Closed-form bounds for a C₂₄H₁₈ hydrocarbon with four hexagons in the Hubbard model

The molecule is C₂₄H₁₈, with the SMILES C=C(C=Cc1ccccc1)c1c2ccccc2cc2ccccc12. Its 24 carbons, numbered in that order, have one π orbital each, and the 27 bonds are 1–2–…–10, 11–12–…–24, 2–11, 5–10, 11–24, 12–17 and 19–24. The Hamiltonian is H = −t Σ hᵢⱼ + U Σ nᵢ↑nᵢ↓, where hᵢⱼ = Σσ (c†ᵢσ cⱼσ + h.c.) hops along a bond. Here t = 1 and U = 1, so energies are in units of t.

We bracket E₀, the lowest energy of this finite lattice model with 24 π electrons, from the bond graph and its spectrum. Working figures are rounded, while bounds come from interval arithmetic.

Bounds are rounded outwards (lower ones down, upper ones up), and working figures to the nearest. Gaps and percentages come from the printed bounds, and a percentage after “at least” is rounded down.

The graph is bipartite, with the 12 atoms 1, 3, 5, 7, 9, 11, 13, 15, 17, 19, 21 and 23 on one sublattice and 12 on the other, so by Lieb's theorem the ground state has spin 0. Its adjacency matrix A has no zero eigenvalues, and the eigenvalues are ±x, where y = x² solves y¹² − 27y¹¹ + 314y¹⁰ − … + 64 = 0. So x = 2.4947, 2.1581, 2, 1.8556, 1.4142 (twice), 1.1281, 1 (three times), 0.5450 and 0.3256. Dropping the repulsion gives E₀ ≥ −2Σx ≥ −32.672.

Langer and Mattis's bound splits H − 6 by spin, into two copies of Tσ + 0.25Σsᵢ(nᵢσ − ½), where Tσ is one spin's hopping and sᵢ = 2nᵢ,−σ − 1 = ±1 is conserved. With s the diagonal matrix of those signs, each is at least −½tr√(A² + 0.0625 − 0.25(As + sA)). Changing sign on one sublattice reverses only the last term, so by concavity it can be dropped:
E₀ ≥ 6 − tr√(A² + 0.0625) ≈ 6 − 2(2.5072 + 2.1725 + 2.0156 + 1.8724 + 2×1.4361 + 1.1555 + 3×1.0308 + 0.5996 + 0.4105) = −27.3958, and the certified bound is E₀ ≥ −27.396.

Counting closed walks avoids the eigenvalues. From tr A² = 54, Jensen's inequality gives E₀ ≥ 6 − 24√(9/4 + 0.0625) ≥ −30.497. The graph has 27 bonds, 37 two-bond paths, 51 three-bond paths, seven three-armed stars and four 6-cycles, so tr A⁴ = 2×27 + 4×37 = 202 and tr A⁶ = 2×27 + 12×37 + 6×51 + 12×7 + 12×4 = 936. The Gauss rule with these moments of y = x² has nodes at the roots of 483y² − 2889y + 2435, 1.01514 and 4.96623, with weights 16.49911 and 7.50089. It can only overestimate √(y + 0.0625), whose fourth derivative is negative, so E₀ ≥ −27.949, which recovers 82% of the 3.101 that Jensen lost.

From above, the free determinant has double occupancy 1/4 on each atom, so E₀ ≤ 6 − 2Σx ≤ −26.671.

The free determinant Φ can also be mixed with Σ(nᵢ↑ − ½)(nᵢ↓ − ½)Φ. Φ's bond orders pᵢⱼ = (sign A)ᵢⱼ are 0.792 (1–2), 0.434 (2–3), 0.407 (2–11), 0.817 (3–4), 0.432 (4–5), 0.601 (5–6), 0.681 (6–7), 0.656 (7–8), 0.552 (11–12), 0.553 (12–13), 0.493 (12–17), 0.729 (13–14), 0.591 (14–15), 0.734 (15–16), 0.537 (16–17) and 0.599 (17–18) up to symmetry. Before rounding, they have Σp⁴ = 4.435 over all pairs and Σp³ = 6.537 over bonds. By Wick's theorem the new state has norm² v = (24 + 2×4.435)/16 = 2.054, and lies (32.671 + 2×6.537)/(4v) = 5.568 above Φ. This two-state mixture has about −26.671 + 2.784 − √(2.784² + v), and gives E₀ ≤ −27.018.

With the two-state mixture, −27.396 ≤ E₀ ≤ −27.018, a gap of 1.4% of that state's binding energy from separate atoms. A matrix-product state of bond dimension 200 reaches −27.070, so at least 13% of that gap is on the upper side. Redoing the closed-form constructions at other U gives:

U | E₀ ≥ | ≤ free determinant | ≤ two-state mixture | gap to the best of these
0.25 | −31.219 | −31.171 | −31.194 | 0.080%
0.5 | −29.859 | −29.671 | −29.761 | 0.33%
2 | −23.335 | −20.671 | −21.883 | 6.6%
3 | −20.157 | −14.671 | −17.009 | 19%
4 | −17.631 | −8.671 | −12.260 | 44%